CN¹²⁺ at a bond length of 2, lowest δ state: from a local energy fitted at a few configurations to a proof

An electron moves around two fixed nuclei on the z axis: A, of charge 7, at z = −1, and B, of charge 6, at z = 1. Its distances are a from A and b from B. E is the lowest level with angular momentum 2 about the z axis. In atomic units, without the constant Coulomb energy between A and B,
  H = −∇²/2 + V, with V = −7/a − 6/b.
A large variational calculation gives E ≈ −5.60407 (computed), and the continuum for this symmetry starts at 0. The task is to prove a lower bound without a basis set.

The configurations are |a − b| ≤ 2 ≤ a + b. Let c = (a² + b² − 4)/(2ab), the cosine of the angle between the directions to A and B. The lowest state is unique and has no nodes beyond those that its symmetry forces, so it is χ times a function of a and b, where χ = (x + iy)². As ∇²χ = 0, ∇²(χf) = χΔf, where Δf = ∇²f + 2∇χ·∇f/χ. Then
  |∇a|² = 1, |∇b|² = 1, ∇a·∇b = c, Δa = 6/a, Δb = 6/b.

The local energy of φ = χ exp(−S) is
  W = Hφ/φ = V + ΔS/2 − |∇S|²/2.
For any state ψ of this form, integration by parts gives ⟨ψ|H − W|ψ⟩ = ∫|∇ψ − ψ∇φ/φ|²/2 ≥ 0, so E ≥ inf W (Barta's inequality). Here S must be finite inside the region. It may have cusps, but no kink across a surface, which would add a delta function to W. It is easy to choose the coefficients that maximize the lowest W on a sample of configurations, but that proves nothing, since the optimum tends to push W down wherever it is not sampled. So minimize W numerically to find a counterexample, a simple configuration where W is lower, add it to the sample, and optimize again. The coefficients are rounded one at a time, optimizing the rest again. Rounding can lower W a little. The final bound is a round number just below inf W, and its gap to E comes from the printed numbers. Where W can diverge, the constraint is that its leading coefficient is not negative. Limits are for ε → 0⁺.

Take S = αa + βb + γ(a − b)² + δ ln(1 + a + b) + η(a − b)⁵, for which
  ∂S/∂a = α + 2γ(a − b) + 5η(a − b)⁴ + δ/(1 + a + b),
  ∂S/∂b = β − 2γ(a − b) − 5η(a − b)⁴ + δ/(1 + a + b),
  ΔS = 6α/a + 12γ(a − b)/a + 30η(a − b)⁴/a + 6β/b − 12γ(a − b)/b − 30η(a − b)⁴/b + 4γ + 40η(a − b)³ − 4γc − 40ηc(a − b)³ + 6δ/(a(1 + a + b)) + 6δ/(b(1 + a + b)) − 2δ/(1 + a + b)² − 2δc/(1 + a + b)².
The last three terms of S were picked by scanning about 30 simple ones, with constants sized from the variational wave function. That scan already optimized S over all configurations, and proved E ≥ −5.646 with
  S = 1.913a + 1.411b − 0.215(a − b)² − 0.73 ln(1 + a + b) − 0.0024(a − b)⁵.
Here the coefficients are found again from a sample, and the known optimum's gap to E sets how finely to round, and when to stop.

Begin with a sample of typical configurations, drawn at random from the variational wave function and moved to the nearest points of a coarse grid:
  a = 1, b = 2 (on the side of A): W ≈ −10 + 3α + 1.5β − 1.5γ + 1.047δ − 7.5η − (0.7071α + 0.1768β − 1.061γ + 0.221δ + 2.652η)² − (0.6847β + 1.369γ + 0.1712δ − 3.423η)²
  a = 1.5, b = 1.5 (in the midplane): W = −α²/2 − αβ/9 − 5αδ/18 − β²/2 − 5βδ/18 − 5δ²/72 + 2α + 2β + 16γ/9 + 67δ/72 − 26/3
  a = 2, b = 2 (in the midplane): W = −0.5α² − 0.5αβ − 0.3αδ − 0.5β² − 0.3βδ − 0.06δ² + 1.5α + 1.5β + γ + 0.54δ − 6.5
  a = 1.5, b = 2.5 (on the side of A): W ≈ −7.067 + 2α + 1.2β − 0.8γ + 0.576δ − 4η − (0.7071α + 0.4243β − 0.5657γ + 0.2263δ + 1.414η)² − (0.5657β + 1.131γ + 0.1131δ − 2.828η)²
  a = 0.45, b = 1.95 (on the side of A): W ≈ −18.632 + 6.6667α + 1.5385β − 13.39γ + 2.3265δ + 62.5η − (0.70711α + 0.0020145β − 2.1153γ + 0.20857δ + 17.848η)² − (0.7071β + 2.1213γ + 0.20797δ − 17.899η)²
  a = 2.25, b = 0.75 (on the side of B): W ≈ −11.11 + 1.333α + 4β − 6.963γ + 1.241δ − 32.5η − (0.7071α + 0.3405β + 1.1γ + 0.2619δ + 9.281η)² − (0.6197β − 1.859γ + 0.1549δ − 15.69η)²

Round 1. The best coefficients for the sample are about η = −0.0031, δ = −1.7, γ = −0.228, β = 1.56 and α = 2.165, and the lowest W in it is then −5.581. That is above the computed E, so W must be lower somewhere else.
A counterexample is a = ε, b = 2 + ε (at A), where
  εW → 3α − 12γ + δ + 240η − 7.
With these coefficients that is −0.21, so W → −∞. Add it to the sample.

Round 2. The best coefficients for the sample are about η = −0.0021, δ = −1.9, γ = −0.231, β = 1.6 and α = 2.215, and the lowest W in it is then −5.582. That is above the computed E, so W must be lower somewhere else.
A counterexample is a = 1.85, b = 0.15 (between A and B, on the side of B), where
  W ≈ −43.784 + 1.6216α + 20β − 58.486γ + 7.2072δ − 570.97η − (0.70711α − 0.70711β + 4.8083γ + 59.058η)².
With these coefficients that is −7.82. Add it to the sample.

Round 3. The best coefficients for the sample are about η = −0.0028, δ = −2.3, γ = −0.269, β = 1.7505 and α = 2.2482, and the lowest W in it is then −5.598. That is above the computed E, so W must be lower somewhere else.
A counterexample is a = 1/ε + 2, b = 1/ε (far away, on the axis, on the side of B), where
  W → −α²/2 − αβ − β²/2.
With these coefficients that is −7.99. Add it to the sample.

Round 4. The best coefficients for the sample are about η = −0.00344, δ = −0.82, γ = −0.227, β = 1.3766 and α = 1.974, and the lowest W in it is then −5.615.
A counterexample is a = 1.6, b = 0.4 (between A and B, on the side of B), where
  W ≈ −19.375 + 1.875α + 7.5β − 9.5γ + 3.125δ + 10.8η − (0.70711α − 0.70711β + 3.3941γ + 14.663η)².
With these coefficients that is −5.951. Add it to the sample.

Round 5. The best coefficients for the sample are about η = −0.0038, δ = −0.52, γ = −0.226, β = 1.315 and α = 1.907, and the lowest W in it is then −5.624.
A counterexample is a = 0.1, b = 2.1 (on the axis, on the side of A), where
  W ≈ −72.86 + 30α + 1.429β − 114.3γ + 9.626δ + 2286η − (0.7071α + 0.7071β + 0.4419δ)².
With these coefficients that is −5.828. Add it to the sample.

Round 6. The best coefficients for the sample are about η = −0.00374, δ = −0.53, γ = −0.227, β = 1.317 and α = 1.91, and the lowest W in it is then −5.625.
A counterexample is a = 2.2, b = 1 (on the side of B), where
  W ≈ −9.1818 + 1.3636α + 3β − 2.7636γ + 0.95857δ + 3.1418η − (0.70711α + 0.2957β + 0.98738γ + 0.23876δ + 4.2655η)² − (0.64231β − 1.5415γ + 0.15293δ − 6.6595η)².
With these coefficients that is −5.704. Add it to the sample.

Round 7. The best coefficients for the sample are about η = −0.004, δ = −0.73, γ = −0.242, β = 1.387 and α = 1.93, and the lowest W in it is then −5.630.
A counterexample is a = 0.7, b = 1.3 (between A and B, on the side of A), where
  W ≈ −14.6154 + 4.28571α + 2.30769β + 1.62637γ + 2.1978δ − 7.35824η − (0.707107α − 0.707107β − 1.69706γ + 0.91641η)².
With these coefficients that is −5.737. Add it to the sample.

Round 8. The best coefficients for the sample are about η = −0.0042, δ = −0.6, γ = −0.2434, β = 1.362 and α = 1.901, and the lowest W in it is then −5.637.
A counterexample is a = 0.3, b = 2.3 (on the axis, on the side of A), where
  W ≈ −25.942 + 10α + 1.3043β − 34.783γ + 2.9858δ + 695.65η − (0.70711α + 0.70711β + 0.39284δ)².
With these coefficients that is −5.694. Add it to the sample.

Round 9. The best coefficients for the sample are about η = −0.0041, δ = −0.6, γ = −0.243, β = 1.362 and α = 1.9012, and the lowest W in it is then −5.637.
A counterexample is a = 1.2, b = 1.8 (on the side of A), where
  W ≈ −9.167 + 2.5α + 1.667β + 0.6852γ + 0.9693δ − 3.1η − (0.7071α + 0.1113β − 0.715γ + 0.2046δ + 0.3861η)² − (0.6983β + 0.838γ + 0.1746δ − 0.4525η)².
With these coefficients that is −5.683. Add it to the sample.

Round 10. The best coefficients for the sample are about η = −0.0027, δ = −0.73, γ = −0.22, β = 1.407 and α = 1.914, and the lowest W in it is then −5.640.
A counterexample is a = 0.6, b = 1.4 (between A and B, on the side of A), where
  W ≈ −15.9524 + 5α + 2.14286β − 0.571429γ + 2.38095δ − 14.6286η − (0.707107α − 0.707107β − 2.26274γ + 2.89631η)².
With these coefficients that is −5.660. Add it to the sample.

Round 11. The best coefficients for the sample are about η = −0.0027, δ = −0.71, γ = −0.22, β = 1.403 and α = 1.911, and the lowest W in it is then −5.641.
A counterexample is a = 1.2, b = 2 (on the side of A), where
  W ≈ −8.8333 + 2.5α + 1.5β − 0.2γ + 0.87868δ − 5.12η − (0.70711α + 0.21213β − 0.79196γ + 0.21887δ + 1.0137η)² − (0.67454β + 1.0793γ + 0.1606δ − 1.3815η)².
With these coefficients that is −5.648. Add it to the sample.

Round 12. The best coefficients for the sample are about η = −0.0023, δ = −0.73, γ = −0.213, β = 1.413 and α = 1.91, and the lowest W in it is then −5.643.
A counterexample is a = 1.65, b = 0.35 (between A and B, on the side of B), where
  W ≈ −21.385 + 1.8182α + 8.5714β − 13.558γ + 3.4632δ − 8.5597η − (0.70711α − 0.70711β + 3.677γ + 20.196η)².
With these coefficients that is −5.650. Add it to the sample.

Round 13. The best coefficients for the sample are about η = −0.0025, δ = −0.74, γ = −0.216, β = 1.413 and α = 1.917, and the lowest W in it is then −5.643.
No configuration is much lower now. With S = 1.917a + 1.413b − 0.216(a − b)² − 0.74 ln(1 + a + b) − 0.0025(a − b)⁵, the inequality W ≥ −5.646, with its denominators cleared, was verified rigorously for all configurations by Bernstein subdivision. That proves E ≥ −5.646, which leaves a gap of 0.042 to the computed E. This bound is the same as the one that the scan had already proved. Without rounding, the lowest W in the sample could reach −5.643 (computed). So no coefficients can give more than about that, and the rest of the gap needs more terms.